A quantum dot of ten unit cubes in two layers

Layer 1:
A B C
D E F

Layer 2:
G · ·
H I J

Layers are stacked along z, with x to the right and y up the page. Bound the lowest eigenvalue λ of the continuum −∇² in the union of A to J, with ψ = 0 on its surface. How is the kinetic energy shared between the directions?

Bounds, including the ranges in percent, are rounded outwards (lower ones down, upper ones up). Gaps and those ranges come from the printed bounds.

Enlarging the dot lowers λ, so the enclosing 3×2×2 box gives λ ≥ π²(1/9 + 1/4 + 1/4) ≥ 6.031. The ball of the same volume 10, with a radius just under 1.3366, lies lower too (Faber–Krahn), so λ ≥ π²/1.3366² ≥ 5.524. Along a wall-to-wall chord of length ℓ, the kinetic energy is at least π²/ℓ² per unit probability. Summed over the axis-parallel chords through a point, 1/ℓ² is 1/9 + 1/4 + 1/4 = 11/18 in A, D, E, F and H; 1/9 + 1/4 + 1 = 49/36 in B, C, I and J; 1/4 + 1/4 + 1 = 3/2 in G. So λ ≥ 11π²/18 ≥ 6.031.

A plane section, which costs at least its own lowest level (certified separately), can replace two of the chords. Each cube then pays for its section and for the chord normal to it.

normal | sections and their lower bounds | a cheapest cube | λ ≥
x | ADGH 4.93; BEI, CFJ 9.58 | A: 4.93 + π²/9 | 6.02
y | DEFHIJ 3.56; ABCG 9.35 | D: 3.56 + π²/4 | 6.02
z | ABCDEF 3.56; GHIJ 9.35 | A: 3.56 + π²/4 | 6.02

The inscribed 3×2×1 box ABCDEF gives λ ≤ 49π²/36 ≤ 13.44. A better trial state mixes the normalized ground states of three boxes, each extended by zero: u₁ on ABCDEF (3×2×1, level 13.44), u₂ on DEFHIJ (3×1×2, level 13.44) and u₃ on ADGH (1×2×2, level 14.81). Where they overlap, (∫uᵢuⱼ, ∫∇uᵢ·∇uⱼ) is (0.360, 2.18) for u₁u₂; (0.214, 1.30) for u₁u₃ and u₂u₃. These are rounded to the safe side, and ψ = 5u₁ + 5u₂ + 3u₃ has ∫ψ² ≥ 89.84 and ∫|∇ψ|² ≤ 992.29, so λ ≤ 11.05.

Hersch's method gives each shared face its own number p, and adds p∫ψ² over that face to the energy on one side and −p∫ψ² on the other, which changes nothing in total. Each cube then separates into intervals with these Robin coefficients at their ends (∞ at walls), and λ is at least the lowest cube's level. The table gives each interval's two coefficients and its ground state, with rounded constants and coordinates measured within the cube, and adds up the exact levels, each rounded down.

cube | x ends: ground state | y | z | level ≥
A | (∞, 0.6): sin(1.88x) | (−0.5, ∞): sin(1.17(1−y)) | (∞, 1.1): sin(2.06z) | 3.53 + 1.35 + 4.24 = 9.12
B | (−0.6, 0.8): sinh(0.513(1−x) + 0.76) | (−1.1, ∞): sinh(0.553(1−y)) | (∞, ∞): sin(πz) | −0.27 − 0.31 + 9.86 = 9.28
C | (−0.8, ∞): sin(0.759(1−x)) | (−1.3, ∞): sinh(0.978(1−y)) | (∞, ∞): sin(πz) | 0.57 − 0.96 + 9.86 = 9.47
D | (∞, 0): sin(πx/2) | (∞, 0.5): sin(1.84y) | (∞, 0.5): sin(1.84z) | 2.46 + 3.37 + 3.37 = 9.20
E | (0, 0.9): cos(0.827x) | (∞, 1.1): sin(2.06y) | (∞, 1.1): sin(2.06z) | 0.68 + 4.24 + 4.24 = 9.16
F | (−0.9, ∞): sin(0.542(1−x)) | (∞, 1.3): sin(2.12y) | (∞, 1.3): sin(2.12z) | 0.29 + 4.49 + 4.49 = 9.27
G | (∞, ∞): sin(πx) | (−1.1, ∞): sinh(0.553(1−y)) | (−1.1, ∞): sinh(0.553(1−z)) | 9.86 − 0.31 − 0.31 = 9.24
H | (∞, 0.6): sin(1.88x) | (∞, 1.1): sin(2.06y) | (−0.5, ∞): sin(1.17(1−z)) | 3.53 + 4.24 + 1.35 = 9.12
I | (−0.6, 0.8): sinh(0.513(1−x) + 0.76) | (∞, ∞): sin(πy) | (−1.1, ∞): sinh(0.553(1−z)) | −0.27 + 9.86 − 0.31 = 9.28
J | (−0.8, ∞): sin(0.759(1−x)) | (∞, ∞): sin(πy) | (−1.3, ∞): sinh(0.978(1−z)) | 0.57 + 9.86 − 0.96 = 9.47

Hence λ ≥ 9.12, set by A and H, which beats the planes' 6.02. Subdividing tightens this. Each row below uses the optimal p on its grid for the lower bound, and Rayleigh–Ritz with piecewise triquadratic functions for the upper one. Graded parts grow as 1:3:5 from both ends.

parts per side | numbers p | functions | lower | upper | gap/upper | time
1 | 14 | 29 | 9.22 | 10.33 | 11% | 10 ms
2 equal | 176 | 411 | 9.44 | 10.11 | 6.6% | 40 ms
4 equal | 1664 | 4151 | 9.70 | 10.03 | 3.3% | 0.5 s
4 graded | 1664 | 4151 | 9.79 | 10.01 | 2.2% | 0.5 s
6 graded | 5904 | 15059 | 9.88 | 10.00 | 1.2% | 3.6 s

Let T be the ground state's kinetic energy along one axis. Multiplying that term by t is the same as dividing lengths along the axis by √t, and the new level is at most 10.00 + (t − 1)T.

axis | t | lower | upper | hence
x | 0.64 | 8.83 | 9.02 | T ≤ 3.25
x | 1.44 | 10.51 | 10.74 | T ≥ 1.15
y | 0.64 | 8.16 | 8.33 | T ≤ 5.12
y | 1.44 | 11.32 | 11.57 | T ≥ 3.00
z | 0.64 | 8.16 | 8.33 | T ≤ 5.12
z | 1.44 | 11.32 | 11.57 | T ≥ 3.00

With 9.88 ≤ λ ≤ 10.00, T is 11% to 33% of λ along x (the best trial state has 20.2%), 30% to 52% of λ along y (the best trial state has 39.9%) and 30% to 52% of λ along z (the best trial state has 39.9%).